Sharing the kinetic energy among the terms of the potential −4/√r + r²

In the continuum in three dimensions, H = −∇² + V(r) (ħ = 1, mass ½), with V(r) = −4/√r + r². Bound the lowest level E for ℓ = 0, ℓ = 4 and ℓ = 6 by splitting H into two one-term problems. Errors, in brackets, are relative to the kinetic energy.

Bounds are rounded outwards (lower ones down, upper ones up), and the scaled levels ε are rounded down. Errors come from the printed numbers.

Give each term a share x of T = −∇². The lowest level of a sum is at least the sum of the lowest levels, which by scaling are 4^(4/3) ε/x^(1/3) for −4/√r and √x ε for r². Each ε is the level for coefficients of unit size. It depends on λ, where the centrifugal term is (λ² − ¼)/r². For r², ε = 2 + 2λ. Validated node counts bound ε from below in the other cases. The best shares make ⟨T⟩ equal in the pieces' own ground states. Next, λ²/r² can have its own shares y, so that a piece's kinetic part is proportional to x(−d²/dr² − 1/(4r²)) + yλ²/r², and its own λ is λ√(y/x). The best y make the pieces agree on ⟨1/r²⟩ too. Moments are uncertified, as is a piece's slack, which is its energy in the true state minus its lowest level. Errors are measured from the middle of the true level's interval.

For ℓ = 0, λ = 0.5, and the true level has −1.32354 < E < −1.32353, ⟨T⟩ ≈ 2.19 and ⟨1/r²⟩ ≈ 3.39. With ε = −0.438042 and 3, equal shares give −3.50434 + 2.12132, or E ≥ −1.384 (2.8%), and ⟨T⟩ ≈ 2.34 and 2.12. Shares 0.527 and 0.473 give −3.4434 + 2.0632, or E ≥ −1.381 (2.6%), with ⟨T⟩ ≈ 2.18 and 2.18, and ⟨1/r²⟩ ≈ 3.86 and 2.91. With both kinds of share:
term | x | y | own λ | ε | level | ⟨1/r²⟩ | share of slack
−4/√r | 0.43 | 0.663 | 0.62086 | −0.409284 | −3.4431 | 3.45 | 60%
r² | 0.57 | 0.337 | 0.38446 | 2.76891 | 2.0905 | 3.45 | 40%
This sums to E ≥ −1.353 (1.3%), so y removes 49% of the error. The radial function exp(−½(r/b)²) has ⟨H⟩ ≈ 1.5/b² − 4.09106/√b + 1.5b². At b = 0.833 that is 2.1617 − 4.4824 + 1.0408, so E ≤ −1.279 (2.0%). The radial function exp(−½(r/b)^1.6) has ⟨H⟩ ≈ 0.977966/b² − 3.73317/√b + 2.36128b². At b = 0.668 that is 2.19165 − 4.56762 + 1.05366, so E ≤ −1.3223 (0.056%).

For ℓ = 4, λ = 4.5, and the true level has 8.286776 < E < 8.286777, ⟨T⟩ ≈ 5.85 and ⟨1/r²⟩ ≈ 0.238. With ε = −0.159171 and 11, equal shares give −1.273 + 7.778, or E ≥ 6.50 (31%), and ⟨T⟩ ≈ 0.849 and 7.78. Shares 0.117 and 0.883 give −2.0664 + 10.3365, or E ≥ 8.270 (0.29%), with ⟨T⟩ ≈ 5.89 and 5.85, and ⟨1/r²⟩ ≈ 0.256 and 0.236. With both kinds of share:
term | x | y | own λ | ε | level | ⟨1/r²⟩
−4/√r | 0.054 | 0.13 | 6.9821 | −0.122274 | −2.054074 | 0.239
r² | 0.946 | 0.87 | 4.3155 | 10.6309 | 10.339882 | 0.238
This sums to E ≥ 8.28580 (0.017%), so y removes 94% of the error. The radial function r⁴ exp(−½(r/b)^1.9) has ⟨H⟩ ≈ 4.7437926/b² − 2.5965798/√b + 6.379558b². At b = 0.9 that is 5.856534 − 2.737035 + 5.167442, so E ≤ 8.28695 (0.0030%).

For ℓ = 6, λ = 6.5, and the true level has 12.516741 < E < 12.516742, ⟨T⟩ ≈ 7.82 and ⟨1/r²⟩ ≈ 0.161. With ε = −0.127737 and 15, equal shares give −1.022 + 10.607, or E ≥ 9.58 (38%), and ⟨T⟩ ≈ 0.681 and 10.6. Shares 0.0802 and 0.9198 give −1.8808 + 14.3859, or E ≥ 12.505 (0.15%), with ⟨T⟩ ≈ 7.82 and 7.82, and ⟨1/r²⟩ ≈ 0.169 and 0.160. With both kinds of share:
term | x | y | own λ | ε | level | ⟨1/r²⟩
−4/√r | 0.034 | 0.0867 | 10.380 | −0.0955657 | −1.873077 | 0.161
r² | 0.966 | 0.9133 | 6.3202 | 14.6404 | 14.389361 | 0.161
This sums to E ≥ 12.51628 (0.0059%), so y removes 96% of the error. The radial function r⁶ exp(−½(r/b)^1.9) has ⟨H⟩ ≈ 6.371052/b² − 2.373364/√b + 8.831908b². At b = 0.903 that is 7.813321 − 2.497586 + 7.201617, so E ≤ 12.51736 (0.0079%).